Ranking 3 shapes of H₄³⁺

Shape I: Sites 1–4 are fixed in the xy plane at (0,0), (1,0), (1,1) and (2,1), in units of 2.2.
Shape II: Sites 1–4 are fixed in the xy plane at (0,0), (1,1), (3,1) and (5,1), with x in units of 1.1 and y in units of 1.1√3.
Shape III: Sites 1–4 are fixed at (0,0,1), (0,1,0), (1,0,0) and (1,1,1), in units of 2.2/√2.
Each site holds a proton. An electron in ℝ³ has H = −½Δ − Σ Zᵢ/rᵢ in atomic units, Zᵢ being the 4 charges and rᵢ its distances to them. How do I, II and III rank by the ground energy E, and by E + U with the nuclear repulsion U?

Bounds are rounded outwards (lower ones down, upper ones up). Differences and the percentage come from the printed bounds.

First, each one's point group, its repulsion, and the upper bound from an atomic orbital exp(−Zᵢrᵢ) on the best site:
I (C₂h): U = 3/2.2 + 2/√9.68 + 1/√24.2 is in [2.2097, 2.2098]. Site 2 feels the potential 2/2.2 + 1/3.11 ≈ 1.23, and gives E ≤ −1.69.
II (Cs): U = 3/2.2 + 1/√14.52 + 1/4.4 + 1/√33.88 is in [2.0251, 2.0252]. Site 3 feels the potential 2/2.2 + 1/3.81 ≈ 1.17, and gives E ≤ −1.63.
III (Td): U = 6/2.2 is in [2.7272, 2.7273]. Site 1 feels the potential 3/2.2 ≈ 1.36, and gives E ≤ −1.81.

By Lieb's monotonicity theorem, E can't fall if none of the 6 distances shrinks.
E(I) ≤ E(II): going from one to the other stretches R₁₃ from 3.11 to 3.81, R₁₄ from 4.92 to 5.82 and R₂₄ from 3.11 to 4.4.
E(III) ≤ E(I): going from one to the other stretches R₁₃ from 2.2 to 3.11, R₁₄ from 2.2 to 4.92 and R₂₄ from 2.2 to 3.11.

Write E = −k²/2. Relative to −½Δ + k²/2, each k/rᵢ has the eigenvalue 1/n on the nth shell of Sturmians (hydrogen orbitals with exponent k) about its site. Raising these to 1/(N+1) past shell N can only strengthen the attraction, and dropping them only weaken it, so finite matrices enclose E (Birman–Schwinger). The table has these enclosures, and how many of the 3 pairs they order.
N | I | II | III | by E | by E+U | time
2 | [−2.21, −1.33] | [−2.18, −1.20] | [−2.36, −1.68] | 0 | 0 | 20 ms
4 | [−1.92, −1.79] | [−1.82, −1.61] | [−2.207, −2.162] | 2 | 2 | 30 ms
6 | [−1.890, −1.859] | [−1.771, −1.722] | [−2.193, −2.174] | 3 | 3 | 60 ms
8 | [−1.883, −1.869] | [−1.762, −1.741] | [−2.1892, −2.1805] | 3 | 3 | 0.1 s
12 | [−1.8797, −1.8752] | [−1.7568, −1.7502] | [−2.1872, −2.1845] | 3 | 3 | 1.6 s

With the best bounds above, the differences in E are I − III in [0.3048, 0.3120] and II − I in [0.118, 0.130]. So III < I < II. The widest enclosure is 1.5% of the least difference between III and II, 0.4277. The differences in E + U are I − II in [0.055, 0.067] and III − I in [0.2054, 0.2128]. So II < I < III.